Temple and Schur bounds for Cr₅ as a four-armed star

All 5 sites are Cr³⁺ (s = 3/2). H = Σ J Sᵢ·Sⱼ over 4 bonds (model values, cm⁻¹):
J = 10 on 1–5
J = 5 on 1–4
J = 4 on 1–2, 1–3
Bound E(S), the lowest energy of total spin S, and find the ground state's spin.

Bounds are rounded outwards (lower ones down, upper ones up), and the squared elements w and the terms of Schur's sum are rounded up. Errors and differences come from the printed numbers.

With S(…) summing spins, H is H₀ = 4 S₁·S(2,3,4,5) plus V = S₁·S₄ + 6 S₁·S₅. If S(2,5), S(2,4,5) and S(2,3,4,5) have spins a, b and c, H₀ has Kambe's levels ε = −2 c(c+1) + 2 S(S+1) − 7.5. Piece by piece,
  S₁·S(4,5) ≥ −(3/2)×(3 + 1) = −6
  5 S₁·S₅ ≥ −5×(3/2)×(3/2 + 1) = −18.75
Pairs in several pieces get their full J: 5 + 1 = 6 on 1–5. So V ≥ −6 − 18.75 = −24.75.

By Weyl, a sector's nth level is at least its nth ε − 24.75; ρ is this bound for n = 2. Its first Kambe state has ⟨H⟩ = η ≥ E, where each bond of V adds J × projection factors × the dot product of the groups it joins. V's squared elements w to other states follow from 6j symbols, and only nonzero ones are listed. Temple gives E ≥ η − Σw/(ρ − η) if η < ρ. The Schur complement gives E ≥ L if L < ρ and Σ w/(ε − 24.75 − L) ≤ η − L.

S = 9/2, 20 multiplets: (a, b, c) = (3, 9/2, 6) at ε = −42, (2, 7/2, 5) at −18, (3, 7/2, 5) at −18, (3, 9/2, 5) at −18, …
  η = −42 + 1×(1/4)×(−21/2) + 6×(1/4)×(−21/2) = −60.375, and ρ = −42.75.
  To (2, 7/2, 5) at −18: w = 6²×351/352 < 35.9
  To (3, 7/2, 5) at −18: w = (2×1 − 6)²×117/352 < 5.319
  To (3, 9/2, 5) at −18: w = (1 + 6)²×117/704 < 8.144
  Temple: E ≥ −60.375 − 49.363/17.625 ≥ −63.18.
  Schur: L = −62.84 works, as 35.9/20.09 + 5.319/20.09 + 8.144/20.09 ≤ 1.787 + 0.265 + 0.406 = 2.458 ≤ 2.465.

S = 7/2, 30 multiplets: (a, b, c) = (2, 7/2, 5) at ε = −36, (3, 7/2, 5) at −36, (3, 9/2, 5) at −36, (1, 5/2, 4) at −16, …
  η = −36 + 1×(3/10)×(−9) + 6×(1/5)×(−9) = −49.5. The lowest ε is degenerate, so Weyl's E ≥ −60.75 stands.

S = 5/2, 36 multiplets: (a, b, c) = (1, 5/2, 4) at ε = −30, (2, 5/2, 4) at −30, (3, 5/2, 4) at −30, (2, 7/2, 4) at −30, …
  η = −30 + 1×(3/8)×(−15/2) + 6×(1/8)×(−15/2) = −38.4375. The lowest ε is degenerate, so Weyl's E ≥ −54.75 stands.

Diagonalization certifies −61.73716 ≤ E(9/2) ≤ −61.73715. Errors from that upper end, relative to η − E ≈ −60.375 + 61.73715 = 1.36215, with Schur and Ritz keeping the lowest Kambe states exactly:
  Weyl: ≥ −66.75 (368%)
  Temple: ≥ −63.18 (106%)
  1 state: ≥ −62.84 (81%), ≤ −60.375 (100%)
  4 states: ≥ −61.782 (3.3%), ≤ −61.668 (5.1%)
  10 states: ≥ −61.73778 (0.046%), ≤ −61.7353 (0.14%)
Second-order perturbation theory, −60.375 − 35.9/24 − 5.319/24 − 8.144/24 ≈ −62.43, is too low by 51% of η − E.

For other spins Weyl gives E(3/2) ≥ −48.75 from (0, 3/2, 3), E(11/2) ≥ −44.75 from (3, 9/2, 6), E(1/2) ≥ −42.75 from (1, 1/2, 2), and no less for the rest. So S = 9/2 is lowest, by between −60.75 + 61.73715 = 0.98715 and −49.5 + 61.73716 = 12.23716 cm⁻¹.